Chiral XY chain with a biquadratic coupling in the potential 0.1(1 − cos 2x) + 0.2(1 − cos 3x)

An infinite classical chain has planar spins at angles xᵢ, and H = Σ [W(xᵢ₊₁ − xᵢ) + V(xᵢ)], with W(d) = 1 − cos(d − a) + 0.5(1 − cos 2d) and V(x) = 0.1(1 − cos 2x) + 0.2(1 − cos 3x). Bound the least energy per site, E₀, over all configurations and mean twists, for a = 30°, 60°, 85°, 120°, 150° and 160°.

Bounds are rounded outwards (lower ones down, upper ones up) after allowing for numerical error, so even a round value can move by one in the last place. Gaps come from the printed bounds.

Give the link from x to y the energy W(y − x) + (V(x) + V(y))/2 + u(y) − u(x). For any bounded u the last two terms telescope, so the cheapest link bounds E₀ from below. The symmetry (x, y) → (−y, −x) allows an odd u, so take u = Σ bₘ sin mx, with m = 1 to n. A linear program chooses the bₘ, and interval arithmetic on a refined grid, with a bound on the curvature between its points, proves each minimum. By periodicity only |y − x − a| ≤ π matters.

For a = 30°, the trial state, from a search of periodic ones, has every x = 0°. It gives E₀ ≤ 0.13398, while states with mean steps of 51.4° and 60° lie 416% and 495% higher (such comparisons use unrounded energies, and omit rivals with periods over 7 sites, which can lie closer or slightly lower). With u = 0 a cheapest link runs from about −4° to 4°, and changes sin x by 0.14, which a chain cannot do on average. Percentages are relative to the upper bound.

n | bₘ | lower bound | gap
0 | – | 0.0974 | 27%
1 | 0.5 | 0.13397 | 0.0075%

For a = 60°, the trial state has every x = 0°. It gives E₀ ≤ 0.50001, while states with mean steps of 51.4° and 60° lie 55% and 65% higher. With u = 0 a cheapest link runs from about −8° to 8°, and changes sin x by 0.28.

n | bₘ | lower bound | gap
0 | – | 0.377 | 25%
1 | 0.3 | 0.4478 | 10%
2 | 0.07, 0.15 | 0.4597 | 8.1%
3 | 0.3782, 0.1000, 0.0924 | 0.49996 | 0.010%

For a = 85°, the trial state takes x = −1.4°, 1.4°, 5.6°, 15.4°, 159.3°, 200.7°, 344.6°, 354.4° and repeats 360° further on, a mean step of 45°. It gives E₀ ≤ 0.91123, while states with mean steps of 51.4° and 0° lie 0.045% and 0.18% higher. With u = 0 a cheapest link runs from about −11° to 11°, and changes sin x by 0.38.

n | bₘ | lower bound | gap
0 | – | 0.725 | 20%
1 | 0.14 | 0.775 | 15%
2 | 0.033, 0.112 | 0.809 | 11%
3 | 0.115, 0.132, 0.088 | 0.8886 | 2.5%
5 | not listed | 0.8994 | 1.3%
8 | not listed | 0.90836 | 0.31%

For a = 120°, the trial state takes x = 10.9°, 180°, 349.1°, 508.9°, 678.6°, 831.1°, 968.9°, 1121.4°, 1291.1° and repeats 1440° further on, a mean step of 160°. It gives E₀ ≤ 0.62500, while states with mean steps of 154.3° and 144° lie 0.64% and 7.0% higher. With u = 0 a cheapest link runs from about −144° to 11°, and changes sin x by 0.78.

n | bₘ | lower bound | gap
0 | – | 0.482 | 23%
1 | 0.055 | 0.519 | 17%
2 | 0.008, −0.081 | 0.5322 | 15%
3 | −0.019, −0.122, 0.056 | 0.6074 | 2.8%
5 | not listed | 0.61601 | 1.4%
8 | not listed | 0.62377 | 0.20%

For a = 150°, the trial state takes x = 0°, 180° and repeats 360° further on, a mean step of 180°. It gives E₀ ≤ 0.33398, while states with mean steps of 154.3° and 144° lie 38% and 77% higher. With u = 0 a cheapest link runs from about −154° to 12°, and changes sin x by 0.65.

n | bₘ | lower bound | gap
0 | – | 0.2606 | 22%
1 | 0.065 | 0.2907 | 13%
2 | 0.007, −0.142 | 0.3125 | 6.4%
3 | −0.020, −0.213, 0.014 | 0.33167 | 0.69%
5 | not listed | 0.33396 | 0.0060%

For a = 160°, the trial state takes x = 0°, 180° and repeats 360° further on, a mean step of 180°. It gives E₀ ≤ 0.26031, while states with mean steps of 154.3° and 144° lie 78% and 122% higher. With u = 0 a cheapest link runs from about −158° to 11°, and changes sin x by 0.57.

n | bₘ | lower bound | gap
0 | – | 0.2231 | 14%
1 | 0.05 | 0.2410 | 7.4%
2 | 0, −0.17 | 0.26030 | 0.0038%

The lower bounds took 6 s.